Weighted clusters for a compass-type model on a 1/4-depleted face-centred cubic lattice, K = (−1, −0.5)

Spins 1/2 with Pauli matrices σ = (X, Y, Z) sit on an infinite face-centred cubic lattice with 1/4 of its sites removed. Its 3D cell has three sites (A1, A2, B), and B(−1,0,0) is B shifted by (−1,0,0) cells. Each cell's twelve bonds form two symmetry classes:
class 1, K₁ = −1: x-bonds A1–B, A1–B(−1,0,0), A1–B(0,0,1), A1–B(0,−1,1); y-bonds A2–B, A2–B(0,1,0), A2–B(0,0,1), A2–B(1,0,1) (making a connected net)
class 2, K₂ = −0.5: z-bonds A1–A2, A1–A2(−1,0,0), A1–A2(0,−1,0), A1–A2(−1,−1,0) (making sheets)
H = Σ K σᵞᵢσᵞⱼ counts each bond once. Here γ is the bond's own axis. Bound the ground-state energy per site, e.

Bounds are rounded outwards (lower ones down, upper ones up), and a tiny safety margin can shift even round values. Gaps and percentages come from the printed numbers.

Let k₁, k₂ be the means of ⟨σᵞσᵞ⟩ over each class. Then e = −(8/3)k₁ − (2/3)k₂. A symmetry that permutes the bonds' axes permutes X, Y and Z with them, by a rotation that includes time reversal if the permutation is odd. A site's half of its bonds splits by axis into anticommuting sums, with norms (2, 1) at A1 and (2, 2) at B. Their squares add, so e ≥ −(2/3)√(2² + 1²) − (1/3)√(2² + 2²) ≥ −2.4336.

Any state bounds e from above. These repeat a unit along the given cell vectors, perhaps with commuting or disjoint gates on top, so that interval arithmetic can evaluate them on the infinite lattice.
optimized unit | repeated by | e ≤
three unentangled spins | (1,0,0) (0,1,0) (0,0,1) | −1.8856
three spins with 12 commuting gates exp(−iθSᶻSᶻ), one a bond, in local axes | (1,0,0) (0,1,0) (0,0,1) | −1.9145
one 15-site cluster | (2,−1,2) (1,1,−1) (1,−1,0) | −1.9022
one 15-site cluster joined by three 4-site and one 3-site gate | (2,−1,2) (1,1,−1) (1,−1,0) | −1.9103

For Anderson's cluster bound, spread one cell's total couplings, −8 for k₁ and −2 for k₂, over the matching terms in a cluster, to make an operator W. Averaged over its symmetry copies, ⟨W⟩ = 3e in the ground state, so e ≥ λ/3 for its lowest eigenvalue λ. The weights can be tuned, and other terms added with weights that cancel over equivalent places, since neither changes that average. These are six of 50 clusters tried with tuned weights, each the best trade-off of bound and simplicity in its size range, except IV, picked as a weaker contrast:
I, a class-2 bond with two of its twelve neighbours: A1, A2, B, B(0,0,1)
II, a triangle with four of its 15 neighbours: A1, A2, B, A1(1,0,0), A2(0,−1,0), A1(0,1,−1), A2(−1,0,−1)
III, a class-2 bond with six of its twelve neighbours: A1, A2, B, B(0,0,1), A1(1,0,0), A1(0,1,0), A2(−1,0,0), A2(0,−1,0)
IV, B with its eight neighbours: B, A1, A2, A1(1,0,0), A1(0,0,−1), A2(0,−1,0), A2(0,0,−1), A1(0,1,−1), A2(−1,0,−1)
V, A1 with its eight neighbours and two further sites: A1, B(−1,0,0), A2(−1,0,0), A2(−1,−1,0), B(0,0,1), B(0,−1,1), B, A2, A2(0,−1,0), A1(0,1,0), A1(0,−1,0)
VI, A1 with its eight neighbours and four further sites: A1, A2, A2(−1,0,0), A2(0,−1,0), A2(−1,−1,0), B, B(−1,0,0), B(0,0,1), B(0,−1,1), A1(1,0,0), A1(−1,0,0), A1(0,1,0), A1(0,−1,0)

The table has certified lower bounds on e, with the number of free weights in brackets. The gap is from a row's best bound to the best trial state's energy, relative to that energy's magnitude, 1.9145.
cluster | sites | bonds by class | equal weights | tuned weights | added pair terms | added four-site terms | gap | seconds
I | 4 | 4+1 | −2.0001 | none free | none free | none free | 4.5% | <0.1
II | 7 | 6+5 | −1.9651 | −1.9624 (5) | −1.9624 (18) | not run | 2.5% | <0.1
III | 8 | 8+7 | −1.9465 | −1.9438 (3) | −1.9438 (8) | −1.9414 (40) | 1.4% | 0.7
IV | 9 | 8+8 | −1.9546 | none free | none free | none free | 2.1% | 0.1
V | 11 | 14+8 | −1.9877 | −1.9380 (5) | −1.9325 (34) | not run | 0.94% | 2
VI | 13 | 16+12 | −1.9371 | −1.9310 (3) | −1.9262 (22) | not run | 0.61% | 8
On VI, tuned weights close 27% of the gap from −1.9371 and added pair terms 21%. The 8 sites of III beat the 9 of IV by 0.0132.

Number the sites of III from 1 to 8. Each row's terms share its weight evenly.
for | terms | equal weight | mean in a ground state of that W | tuned weight
k₁ | 1–3, 1–4, 2–3, 2–4 | −4 | 0.680 | −4.4
k₁ | 3–5, 3–8, 4–6, 4–7 | −4 | 0.670 | −3.6
k₂ | 1–2 | −2/7 | 0.174 | −0.5
k₂ | 1–7, 1–8, 2–5, 2–6 | −8/7 | 0.208 | −1.2
k₂ | 5–8, 6–7 | −4/7 | 0.267 | −0.3
Equal weights let k₂ be 0.174 on 1–2 but 0.267 on the equivalent 5–8. Tuning gives these two terms the weights −0.50 and −0.15, and both means become 0.210 in a mixture of the tuned W's lowest states. With these rounded weights, interval Cholesky factorization proves W ≥ −5.8317, so e ≥ −1.9439. The table's −1.9438 comes from a separate certificate, with the weights tuned to seven decimals.

The best lower bound is the table's entry for VI with added pair terms, whose certificate isn't printed. So −1.9262 ≤ e ≤ −1.9145, which is 0.0289 to 0.0406 below the unentangled state's −1.8856. Diagonalizing 15 sites with periods (2,0,1) (1,−2,1) (0,1,1) gives an uncertified −1.9187.
uncertified mean | optimum of cluster VI | best trial state | difference × coefficient in e
k₁ | 0.6878 | 0.6967 | −0.0237
k₂ | 0.1380 | 0.0851 | 0.0353
The last column adds up to 0.0116, which differs from cluster VI's gap of 0.0117 owing to rounding.

Retuning cluster V, without added terms, at other values of K₂ gives these bounds, beside its uncertified means:
K₂ | e ≥ | k₁ | k₂
−1.1 | −2.2575 | 0.51 | 0.61
−0.9 | −2.1101 | 0.57 | 0.48
−0.7 | −2.0030 | 0.64 | 0.32
−0.3 | −1.9030 | 0.70 | 0.09
−0.1 | −1.8875 | 0.71 | 0.03
0.3 | −1.9030 | 0.70 | −0.09
Used as a trial state at another K₂, the original ground state has energy e + ((4/3)k₂)(K₂ + 0.5), which can't be below that row's bound. Since e ≤ −1.9145, K₂ = −0.1 gives k₂ ≥ (−1.8875 + 1.9145)/(8/15) ≥ 0.050 and K₂ = −0.7 gives k₂ ≤ (−2.0030 + 1.9145)/(−4/15) ≤ 0.332.